Moment hierarchy for the spin-1/2 Heisenberg model on the bilayer J₁–J₂ honeycomb lattice, J = (1, 1, 1)

Spins 1/2 sit on the infinite bilayer J₁–J₂ honeycomb lattice. Its 2D cell has four sites (A1 to A4), and A2(−1,0) is A2 shifted by (−1,0) cells. Each cell's 20 bonds form three symmetry classes:
class 1, J₁ = 1: A1–A2, A1–A2(−1,0), A1–A2(0,−1), A3–A4, A3–A4(1,0), A3–A4(0,1) (in a layer, making separate nets)
class 2, J₂ = 1: A1–A1(1,0), A1–A1(0,1), A1–A1(1,−1), A2–A2(1,0), A2–A2(0,1), A2–A2(1,−1), A3–A3(1,0), A3–A3(0,1), A3–A3(1,−1), A4–A4(1,0), A4–A4(0,1), A4–A4(1,−1) (in a layer, making separate nets)
class 3, J₃ = 1: A1–A4, A2–A3 (rungs, making dimers)
H = Σ J Sᵢ·Sⱼ counts each bond once, with ħ = 1. Bound the ground-state energy per site, e.

Bounds and proved ranges are rounded outwards (lower ends down, upper ends up). Gaps and percentages come from the printed numbers.

Let c₁, c₂, c₃ be the means of ⟨S·S⟩ over each class. Then e = 1.5 c₁ + 3c₂ + 0.5 c₃. Adding angular momenta shows 3c₁ + 6c₂ + c₃ ≥ −3 on a ten-arm star. Multiplying by 0.5 gives e ≥ −1.5000.

Any state bounds e from above. These repeat a unit along the given cell vectors, perhaps with commuting or disjoint gates on top, so that interval arithmetic can evaluate them on the infinite lattice.
optimized unit | repeated by | e ≤
20 unentangled spins | (2,−3) (1,1) | −0.5295
20 spins with 100 commuting gates exp(−iθSᶻSᶻ), one a bond, in local axes | (2,−3) (1,1) | −0.6826
one 16-site cluster | (2,−2) (1,1) | −0.6402
one 16-site cluster joined by four 4-site gates | (2,0) (0,2) | −0.6845

The matrix ⟨P†Q⟩ over any list of operators is positive semidefinite in every state. A ground state averaged over symmetries keeps its energy, so entries can be equated under translations and 24 point operations, and many vanish or coincide by spin symmetries and time reversal. Optimizing over the remaining entries, or moments, is a semidefinite program, whose dual certificate is verified in interval arithmetic. The list is centred on A1, with 1 included, and reach is the sum of an operator's sites' distances from the centre, in bonds. For example, with A1, A2, A1(1,0) as sites 0 to 2, the matrix's real part, summed over components, includes
P \ Q | S₀ | S₁ | S₂ | iS₀×S₁ | iS₀×S₂
S₀ | 3/4 | c₁ | c₂ | −c₁ | −c₂
S₁ | c₁ | 3/4 | c₁ | c₁ | 0
S₂ | c₂ | c₁ | 3/4 | 0 | c₂
iS₀×S₁ | −c₁ | c₁ | 0 | 3/8 − (1/2)c₁ | (1/2)c₁
iS₀×S₂ | −c₂ | 0 | c₂ | (1/2)c₁ | 3/8 − (1/2)c₂

rung | operators added (how many) | moments | e ≥ | relative gap to −0.6845 | uncertified c₁, c₂, c₃ | seconds
1 | Sᵢ to reach 1 (11) | 9 | −1.5938 | 133% | −0.12, −0.34, −0.75 | <0.1
2 | Sᵢ to reach 2 (41) | 30 | −1.5938 | 133% | −0.13, −0.34, −0.75 | <0.1
3 | Sᵢ·Sⱼ on bonds to reach 4 (136) | 321 | −1.1390 | 66% | −0.10, −0.23, −0.58 | 0.3
4 | Sᵢ×Sⱼ on bonds to reach 2 (25) | 366 | −0.8703 | 27% | −0.10, −0.17, −0.39 | 0.3
5 | rank-2 SᵢSⱼ on bonds to reach 2 (25) | 366 | −0.8703 | 27% | −0.10, −0.17, −0.39 | 0.3
6 | products of spins two steps apart to reach 2 (180) | 1306 | −0.8524 | 25% | −0.10, −0.17, −0.39 | 2
7 | three-spin products to reach 2 (180) | 1306 | −0.8495 | 24% | −0.11, −0.16, −0.40 | 3
8 | Sᵢ to reach 3 (95); Sᵢ·Sⱼ on bonds to reach 6 (367); Sᵢ×Sⱼ on bonds to reach 4 (136); rank-2 SᵢSⱼ on bonds to reach 4 (136) | 4488 | −0.8129 | 19% | −0.10, −0.16, −0.38 | 50
Rank 2 is the symmetric traceless part of the tensor product, and pairs two steps apart get all three products. Three-spin products live on connected triples, as Sᵢ(Sⱼ·Sₖ) and Sᵢ·(Sⱼ×Sₖ). The levels of a two-arm star require c₂ + c₃ ≥ −1, but rungs 1 and 2 have −1.09 and −1.09. Rung 3 has −0.81.

Starting from rung 7's −0.8495, each group of operators is either dropped or extended by one shell, and the extensions' gains were used to choose rung 8:
operators | e ≥ if dropped | next reach (how many) | moments | e ≥ if extended
Sᵢ | −0.8509 | 3 (95) | 2180 | −0.8247
Sᵢ·Sⱼ on bonds | −0.8520 | 5 (274) | 2072 | −0.8449
Sᵢ×Sⱼ on bonds | −0.8499 | 3 (85) | 1953 | −0.8266
rank-2 SᵢSⱼ on bonds | −0.8495 | 3 (85) | 1953 | −0.8495
products of spins two steps apart | −0.8675 | not run | – | –
three-spin products | −0.8524 | not run | – | –
Dropping products of spins two steps apart costs most, 0.018 or 11% of that rung's gap. Of the extensions that were run, that of Sᵢ gains most, 0.0248 or 15% of that rung's gap. Adding Sᵢ·Sⱼ on bonds gained 0.4548 at first, but only 0.0025 of that is lost by dropping them now.

Rung 8 raises the −1.5000 worked out above to −0.8129, with a separate certificate that isn't printed. So −0.8129 ≤ e ≤ −0.6845, which is 0.1550 to 0.2834 below the unentangled state's −0.5295. Minimizing and maximizing a mean under rung 7 and e ≤ −0.6845 bounds it too.
symmetry-averaged mean | rung 8, uncertified | best trial state | proved range
c₁ | −0.103 | −0.127 | −0.252 to 0.043
c₂ | −0.156 | −0.105 | −0.206 to −0.038
c₃ | −0.382 | −0.355 | −0.676 to 0.064
S·S on A1–A3 (2 steps) | 0.064 | not run | −0.118 to 0.154
S·S on A1–A2(1,−1) (2 steps) | 0.103 | not run | ≥ −0.174
S·S on A1–A3(1,−1) (3 steps) | −0.097 | not run | ≥ −0.445
S·S on A1–A3(1,0) (3 steps) | −0.023 | not run | not run
S·S on A1–A3(2,−1) (4 steps) | 0.092 | not run | not run

At other values of the spin S, rung 7 and a state with commuting gates, its repeating unit and angles chosen afresh for each row, give these bounds, beside the rung's uncertified means, all divided by S²:
S | e/S² ≥ | e/S² ≤ | relative gap | c₁ | c₂ | c₃ | S·S on A1–A3
1 | −2.7751 | −2.4182 | 15% | −0.32 | −0.55 | −1.28 | 0.26
3/2 | −2.5570 | −2.3166 | 10% | −0.28 | −0.52 | −1.19 | 0.24
2 | −2.4468 | −2.2663 | 8.0% | −0.25 | −0.50 | −1.14 | 0.22
5/2 | −2.3807 | −2.2364 | 6.5% | −0.24 | −0.49 | −1.11 | 0.21
3 | −2.3368 | −2.2165 | 5.4% | −0.23 | −0.48 | −1.09 | 0.21